A waveguide of width 3 with two bulges

x | 0 | 3 | 6 | 7 | 11 | 13 | 16 | 20
ceiling | 3 | 5 | 6 | 5 | 3 | 1 | 4 | 3
floor | 0 | 0 | 0 | 0 | 0 | 0 | 0 | 0

Two hard walls run straight between these heights, and level beyond them. Bound the eigenvalues λₙ of −∇² below the continuum.

Bounds are rounded outwards (lower ones down, upper ones up), and all levels with the potential V are rounded down. Gaps and percentages come from the printed numbers.

The continuum's edge is π²/9 = 1.096623. A cross-section of width w costs at least V = π²/w², so the lowest level of −f″ + Vf is a lower bound. Trial states f(x) times the local transverse ground state instead see W = V + (π²(a² + ab + b²)/3 + (a − b)²/4)/w², where a and b are the floor's and ceiling's slopes. So every level of −f″ + Wf is an upper bound (Born–Huang).

x | w | a, b | Ww²
0 to 3 | 3 to 5 | 0, 2/3 | 31π²/27 + 1/9 = 11.44
3 to 6 | 5 to 6 | 0, 1/3 | 28π²/27 + 1/36 = 10.26
6 to 7 | 6 to 5 | 0, −1 | 4π²/3 + 1/4 = 13.41
7 to 11 | 5 to 3 | 0, −1/2 | 13π²/12 + 1/16 = 10.75
11 to 13 | 3 to 1 | 0, −1 | 4π²/3 + 1/4 = 13.41
13 to 16 | 1 to 4 | 0, 1 | 4π²/3 + 1/4 = 13.41
16 to 20 | 4 to 3 | 0, −1/4 | 49π²/48 + 1/64 = 10.09

At the energy edge − κ², the solution that decays on the left starts with f′/f = κ. By Sturm, a level lies lower exactly if f has a node or ends with f′/f < −κ. In unit steps, integrate with each step's least V at κ = 0.83, and with its largest W at κ = 0.74. The integration carries unrounded values.

to x | w there | least V | f′/f | largest W | f′/f
1 | 11/3 | 0.734 | 0.643 | 1.271 | 0.829
2 | 13/3 | 0.526 | 0.467 | 0.851 | 0.629
3 | 5 | 0.395 | 0.309 | 0.609 | 0.426
4 | 16/3 | 0.347 | 0.188 | 0.411 | 0.194
5 | 17/3 | 0.307 | 0.070 | 0.361 | −0.006
6 | 6 | 0.274 | −0.065 | 0.320 | −0.256
7 | 5 | 0.274 | −0.219 | 0.536 | −0.362
8 | 9/2 | 0.395 | −0.298 | 0.531 | −0.598
9 | 4 | 0.487 | −0.311 | 0.672 | −1.128
10 | 7/2 | 0.617 | −0.163 | 0.878 | node
11 | 3 | 0.806 | 0.222 | 1.195 | –
12 | 2 | 1.097 | 0.666 | 3.352 | –
13 | 1 | 2.467 | 1.377 | 13.409 | –
14 | 2 | 2.467 | 1.432 | 13.409 | –
15 | 3 | 1.097 | 0.918 | 3.352 | –
16 | 4 | 0.617 | 0.599 | 1.490 | –
17 | 15/4 | 0.617 | 0.509 | 0.718 | –
18 | 7/2 | 0.702 | 0.531 | 0.824 | –
19 | 13/4 | 0.806 | 0.601 | 0.955 | –
20 | 3 | 0.934 | 0.694 | 1.121 | –

The first ends above −0.83 with no node, so no level is below 0.4077. The second has a node, so λ₁ ≤ 0.5491. These and finer steps give these levels, where with V only the first is a bound:

step | levels with V | with W
1 | 0.4164, 0.6966, 0.8688, 0.9872 | 0.5434, 0.9070, 1.0722
1/4 | 0.4410, 0.7419, 0.9251, 1.0423 | 0.5040, 0.8415, 1.0145
1/32 | 0.4492, 0.7565, 0.9432, 1.0587 | 0.4942, 0.8243, 0.9976

Cutting off a lead 1.5 widths down with a Robin wall of coefficient κ leaves a tail that costs at least its threshold minus κ². So λₙ is at least the smaller of that and the cut region's n-th level, which finite elements bound by Lehmann–Goerisch. The same functions, with tails that decay at the rate κ, give upper bounds. Binding is the edge minus the upper bound.

n | κ | lower | upper | binding/edge | gap/binding
1 | 0.7867 | 0.477594 | 0.477595 | 56.4% | 0.00016%
2 | 0.5401 | 0.804802 | 0.804803 | 26.6% | 0.00034%
3 | 0.338 | 0.982303 | 0.982305 | 10.4% | 0.0017%
4 | 0.1166 | 1.08300 | 1.08302 | 1.24% | 0.15%

Neumann cuts at x = 0 and 20 leave level 5 at or above 1.455, so exactly four levels lie below the edge. Of the binding energies of the first four, in steps of 1/32, V gives 105%, 117%, 134% and 279%, and W gives 97%, 93%, 87% and nothing.